Free energy of the Ising antiferromagnet in a field on a two-dimensional net with coordination 3 and 4

The infinite net has sites A, B, C and D in each cell (x,y). The bonds are A–B, A–D, A–D(0,−1), B–B(0,1), B–C(−1,0), C–C(0,1), C–D and their translates, where a bare letter means cell 0. Each site has a spin + or −, and δᵢⱼ is 1 for equal spins and 0 otherwise, while uᵢ is 1 for + and 0 for −. The Boltzmann weight has a factor (3/5)^δᵢⱼ for each bond and (5/3)^uᵢ for each site. Up to a shift of the energy's zero, that is H = −ΣJσᵢσⱼ − hΣσᵢ with βJ = −0.255 and βh = 0.255. Z sums these weights on a box of N sites with free boundaries. Bound p = lim (ln Z)/N, which is −βf per site.

Bounds are rounded outwards (lower ones down, upper ones up). Gaps and percentages come from the printed numbers.

Give the states +, − independent probabilities (4/7, 3/7) on every site. By Gibbs–Bogoliubov, p is at least any state's entropy plus its mean log weight, here 0.6829 + (25/28) ln(3/5) + (4/7) ln(5/3), so p ≥ 0.5187.

Order the sites by y, then x, then letter, and write the weight as a product of one factor W per site, which depends on that site and on a few earlier ones, its shield. Summing over the last site turns its W into a number R(shield), and so on backwards, so each site multiplies Z by between min R and max R. Moving a positive factor from some sites in one W to their translates in another leaves p unchanged, and can make R more even. Each site is numbered 0, and its shield 1, 2, … is the first k of its list, but always includes those before the semicolon, with which it interacts.
A: D(0,−1); C(−1,0), B(0,−1), C(0,−1), B(1,−1), D(1,−1), D(−1,0), C(1,−1), B(−1,0), C(−2,0)
B: A, C(−1,0), B(0,−1); C(0,−1), D(−1,0), B(1,−1), B(−1,0), C(−2,0), D(1,−1), C(1,−1)
C: C(0,−1); B(1,−1), A, D(1,−1), B, C(1,−1), C(−1,0), B(2,−1), D(2,−1), D(−1,0)
D: C, A; B, C(−1,0), B(1,−1), D(−1,0), B(−1,0), D(1,−1), C(−2,0), C(1,−1)

With nothing moved, only the sites that interact with site 0 matter.
A: W = (3/5)^(−u₀ + δ₀₁), so R(+) = 2, R(−) = 5/3 + 3/5 = 34/15.
B: W = (3/5)^(−u₀ + δ₀₁ + δ₀₂ + δ₀₃), so R(++−) = R(+−+) = R(−++) = 2×3/5 = 6/5, R(−−−) = 5/3 + 27/125 = 706/375, and otherwise R = 34/25.
C: W = (3/5)^(−u₀ + δ₀₁), so R(+) = 2, R(−) = 5/3 + 3/5 = 34/15.
D: W = (3/5)^(−u₀ + δ₀₁ + δ₀₂), so R(++) = R(+−) = R(−+) = 3/5 + 1 = 8/5, R(−−) = 5/3 + 9/25 = 152/75.
Hence 2 × 6/5 × 2 × 8/5 ≤ e^(4p) ≤ 34/15 × 706/375 × 34/15 × 152/75, and 0.509 ≤ p ≤ 0.744.

At k = 1, move factors from 1 of A to 0 of D; 1 of B to 0 of A; 3 of B to 0 of B; 2 of B to 0 of C; 1 of C to 0 of C; 2 of D to 0 of A and 1 of D to 0 of C.
A: W = (3/5)^(−u₀ + δ₀₁) · (13/12)^u₁ · (11/12)^u₀ · (9/10)^u₀, so R(+) = 143/160 + 13/12 = 949/480, R(−) = 11/8 + 3/5 = 79/40.
B: W = (3/5)^(−u₀ + δ₀₁ + δ₀₂ + δ₀₃) · (12/11)^(−u₀ + u₁ + u₂ + u₃), so R(+++) = 0.4284 + 1.2983 ≈ 1.727, R(++−) = R(+−+) = R(−++) = 0.655 + 0.714 = 1.369, R(+−−) = R(−+−) = R(−−+) = 1 + 0.393 = 1.393, R(−−−) = 1.528 + 0.216 = 1.744.
C: W = (3/5)^(−u₀ + δ₀₁) · (11/12)^u₀ · (15/16)^(u₀ − u₁) · (9/10)^u₀, so R(+) = 33/40 + 16/15 = 227/120, R(−) = 165/128 + 3/5 = 1209/640.
D: W = (3/5)^(−u₀ + δ₀₁ + δ₀₂) · (12/13)^u₀ · (10/9)^(u₁ + u₂), so R(++) = 0.6838 + 1.2346 ≈ 1.918, R(+−) = R(−+) = 1.0256 + 0.6667 ≈ 1.692, R(−−) = 1.538 + 0.360 = 1.898.
Hence, rounding outwards, 79/40 × 1.368 × 1209/640 × 1.692 ≤ e^(4p) ≤ 949/480 × 1.744 × 227/120 × 1.919, and 0.538 ≤ p ≤ 0.632.

Next, arbitrary moved factors are optimized for each side separately, the lower one by a local search. The upper bound is then the Markov entropy decomposition, which replaces the entropy per site by that of a site given its shield. Gaps are relative to Δ = p − 0.5016, the gain over uniformly random states, which is 0.0721 at the midpoint of the best bounds.
k | shield states | p ≥ | p ≤ | gap/Δ | time
1 | 16 | 0.544 | 0.629 | 118% | 0.1 s
2 | 20 | 0.548 | 0.605 | 79% | 0.1 s
3 | 32 | 0.566 | 0.581 | 21% | 0.1 s
4 | 64 | 0.5724 | 0.5750 | 3.6% | 0.2 s
6 | 256 | 0.57355 | 0.57394 | 0.54% | 0.3 s
8 | 1,024 | 0.573725 | 0.573768 | 0.060% | 2 s
10 | 4,096 | 0.5737438 | 0.5737504 | 0.0092% | 37 s

The Bethe approximation, 0.57324, lies 0.70% of Δ below the best lower bound. At k = 6, the upper bound is 0.744 with nothing moved, 0.6287 with one-site factors, 0.57540 with pairs, 0.57395 with triples and 0.57394 with four-site factors, as with all factors.

The local distribution that attains the k = 10 upper bound has, uncertified, ⟨δᵢⱼ⟩ = 0.385 and ⟨uᵢ⟩ = 0.559, against 0.510 and 0.571 in the product state. With the weight (5/3)^(uᵢ) changed to w^(uᵢ), the bounds on p are these.
w | product state ≥ | k = 6 ≥ | k = 6 ≤
6/5 | 0.339 | 0.39605 | 0.39647
4/3 | 0.395 | 0.45161 | 0.45203
3/2 | 0.459 | 0.51526 | 0.51566
5/3 | 0.518 | 0.57355 | 0.57394
2 | 0.624 | 0.67749 | 0.67784
5/2 | 0.759 | 0.80998 | 0.81027
4 | 1.065 | 1.10802 | 1.10819